Slowest relaxation of a stirred mixture of 3 species

N particles react by
2A ⇌ A + C, k = 2 forward, 2 back
A + B ⇌ A + C, k = 1 forward, 1 back
at rates k·nn′/N, or k·n(n − 1)/N for like reactants. Bound the master equation's least nonzero decay rate Δ, over all compositions, as N → ∞.

All bounds are rounded outwards (lower ones down, upper ones up). The percentage width comes from the printed bounds.

Write dp/dt = −Hp/N. Detailed balance holds at A:B:C = 1:1:1, so H is similar to a sum of positive terms hᵢⱼ, one for each pair of particles. Two particles: H = [[4,0,−2], [0,1,−1], [−4,−1,3]] on AA,AB,AC; and H = 0 on any other pair. So a pair term has norm at most 6.45.

Upper bounds. The fractions obey a′ = −2a² + 2ac, b′ = −ab + ac, c′ = 2a² + ab − 3ac. Near an equilibrium, linear observables are eigenfunctions up to an error of order 1/√N, so each nonzero eigenvalue x of the linearized dynamics is at least Δ. Among the species present, its matrix is minus the Jacobian. For absent species it is instead minus the rate matrix of one such particle in that background, which counts as lost when a reaction leaves two of them. For example, by composition A:B:C,
0:1:0 has [[1,0,0], [0,0,0], [0,0,0]], x²(x − 1) = 0, so Δ ≤ 1.
0:0:1 has [[3,0,0], [0,0,0], [0,0,0]], x²(x − 3) = 0, so Δ ≤ 3.
0:1:1 has [[1,0,0], [0,0,0], [0,0,0]], x²(x − 1) = 0, so Δ ≤ 1.
1:1:1 has [[2,0,−2], [0,1,−1], [−2,−1,3]]/3, x(3x² − 6x + 2) = 0, so Δ ≤ (3 − √3)/3 ≤ 0.4227.

Lower bounds. H² sums products of pair terms that coincide (≥ 0), share one particle (T) or are disjoint (R ≥ 0). If T + tR ≥ κH for n particles and some fixed t, averaging over the n-subsets of N particles gives T + tR(n − 3)/(N − 3) ≥ κH(N − 2)/(n − 2). For large N the left side is at most H², so Δ ≥ κ/(n − 2). For n = 3, κ is the least generalized eigenvalue away from the zero mode. On the class of connected states on which H acts:
AAA,AAB,AAC,ABB,ABC,ACC: H = [[12,0,−4,0,0,0], [0,6,−2,0,−2,0], [−12,−2,10,0,0,−4], [0,0,0,2,−1,0], [0,−4,0,−2,4,−2], [0,0,−4,0,−1,6]], T = [[120,4,−60,0,0,16], [12,20,−24,0,−6,12], [−180,−24,108,0,6,−36], [0,0,0,2,−2,2], [0,−12,12,−4,8,−12], [48,12,−36,2,−6,18]], κ(3κ⁴ − 56κ³ + 264κ² − 368κ + 100) = 0, κ = 0
That proves nothing.

Lower bounds on Δ as n grows. Knabe's version uses only the n-particle gap ε and the pair term's norm, and the other columns are κ/(n − 2):
n | largest matrix | gap ε of H ≥ | Knabe (ε − 6.45)/(n − 2) | t = 0 | t = 1 | t = 100 | seconds
3 | 6 | 1.704 | none | none | none | none | 0.01
4 | 10 | 1.868 | none | 0.00655 | 0.0178 | 0.0728 | 0.01
5 | 15 | 2.045 | none | 0.0115 | 0.0342 | 0.137 | 0.01
7 | 28 | 2.44 | none | 0.0187 | 0.0646 | 0.244 | 0.02
10 | 55 | 3.149 | none | 0.0259 | 0.106 | 0.348 | 0.03
15 | 120 | 4.667 | none | 0.0333 | 0.172 | 0.410 | 0.09
25 | 325 | 8.74 | 0.0995 | 0.0415 | 0.281 | 0.4210 | 0.7

So 0.4210 ≤ Δ ≤ 0.4227, a width of 0.40% of the upper bound. A worst state (uncertified) at n = 25, t = 100 has mean composition 33:35:32%, against 33:33:33% (100% in all before rounding) for the best equilibrium above.